A particle in an octomino

· · A B
C D E ·
F G · ·
H · · ·

A to H are unit squares. Bound the lowest eigenvalue λ of the continuum −∇² in the lettered region, with ψ = 0 on its walls. Where is the coarse lower bound's slack?

Bounds are rounded outwards (lower ones down, upper ones up). Gaps come from the printed bounds.

Enlarging the region lowers λ, so the enclosing 4×4 box gives λ ≥ π²(1/16 + 1/16) ≥ 1.233. Rounding it into a disc of the same area 8 also lowers it (Faber–Krahn), so λ ≥ 2.4048²π/8 ≥ 2.271. Along a wall-to-wall chord of length ℓ, the kinetic energy is at least π²/ℓ² per unit probability. Summed over the axis-parallel chords through a point, 1/ℓ² is 1/9 + 1/9 = 2/9 in C; 1/9 + 1/4 = 13/36 in D, E and F; 1/4 + 1/4 = 1/2 in A and G; 1/9 + 1 = 10/9 in H; 1/4 + 1 = 5/4 in B. So λ ≥ 2π²/9 ≥ 2.193.

The inscribed 2×2 rectangle CDFG gives λ ≤ π²/2 ≤ 4.935. A better trial state mixes the normalized ground states of three rectangles, each extended by zero: u₁ on CDFG (2×2, level 4.935), u₂ on CDE (3×1, level 10.97) and u₃ on CFH (1×3, level 10.97). Where they overlap, (∫uᵢuⱼ, ∫∇uᵢ·∇uⱼ) is (0.486, 1.74) for u₁u₂ and u₁u₃; (0.128, 0.282) for u₂u₃. These are rounded to the safe side, and ψ = 10u₁ + u₂ + u₃ has ∫ψ² ≥ 121.696 and ∫|∇ψ|² ≤ 585.604, so λ ≤ 4.813.

Hersch's method gives each shared edge its own number p, and adds p∫ψ² over that edge to the energy on one side and −p∫ψ² on the other, which changes nothing in total. Each square then separates into intervals with these Robin coefficients at their ends (∞ at walls), and λ is at least the lowest square's level. The table gives each interval's two coefficients and its ground state, with rounded constants and coordinates measured within the square, and adds up the exact levels, each rounded down.

square | x ends: ground state | y ends: ground state | level ≥
A | (∞, 2.4): sin(2.36x) | (−1.4, ∞): sinh(1.14(1−y)) | 5.58 − 1.31 = 4.27
B | (−2.4, ∞): sinh(2.36(1−x)) | (∞, ∞): sin(πy) | −5.56 + 9.86 = 4.30
C | (∞, −0.3): sin(1.35x) | (−0.1, ∞): sin(1.50(1−y)) | 1.82 + 2.26 = 4.08
D | (0.3, 1.1): cos(1.07x − 0.27) | (0.3, ∞): sin(1.74(1−y)) | 1.14 + 3.03 = 4.17
E | (−1.1, ∞): sinh(0.553(1−x)) | (∞, 1.4): sin(2.15y) | −0.31 + 4.61 = 4.30
F | (∞, 0.1): sin(1.63x) | (2.4, 0.1): sin(1.19y + 0.46) | 2.66 + 1.42 = 4.08
G | (−0.1, ∞): sin(1.50(1−x)) | (∞, −0.3): sin(1.35y) | 2.26 + 1.82 = 4.08
H | (∞, ∞): sin(πx) | (∞, −2.4): sinh(2.36y) | 9.86 − 5.56 = 4.30

Hence λ ≥ 4.08, set by C, F and G. Subdividing tightens this. Each row below uses the optimal p on its grid for the lower bound, and Rayleigh–Ritz with piecewise biquadratic functions for the upper one. Graded parts grow as 1:3:5:… from both ends.

parts per side | numbers p | functions | lower | upper | gap/upper | time
1 | 8 | 17 | 4.13 | 4.58 | 9.8% | 5 ms
2 equal | 48 | 97 | 4.32 | 4.52 | 4.4% | 10 ms
4 equal | 224 | 449 | 4.412 | 4.495 | 1.8% | 20 ms
8 equal | 960 | 1921 | 4.453 | 4.490 | 0.82% | 70 ms
8 graded | 960 | 1921 | 4.468 | 4.487 | 0.42% | 70 ms
16 graded | 3968 | 7937 | 4.4804 | 4.4856 | 0.12% | 0.3 s

The certificate's 4.08 closes 82% of the gap between Faber–Krahn's 2.271 and the upper bound 4.4856.

With undivided squares, the best p makes all 8 levels equal, and their Lagrange multipliers act as probabilities. On the best trial state the 8 inequalities have a total slack of 4.4856 − 4.13 ≈ 0.36. The shares, uncertified, are:

square | multiplier | trial probability | slack
D | 29.3% | 27.1% | 47.2%
F | 24.3% | 26.2% | 25.5%
G | 22.9% | 23.8% | 8.6%
C | 15.5% | 20.7% | 0.6%
E | 4.9% | 1.3% | 13.9%
H | 1.4% | 0.8% | 2.9%
A | 1.5% | 0.1% | 1.3%
B | 0.2% | <0.1% | <0.1%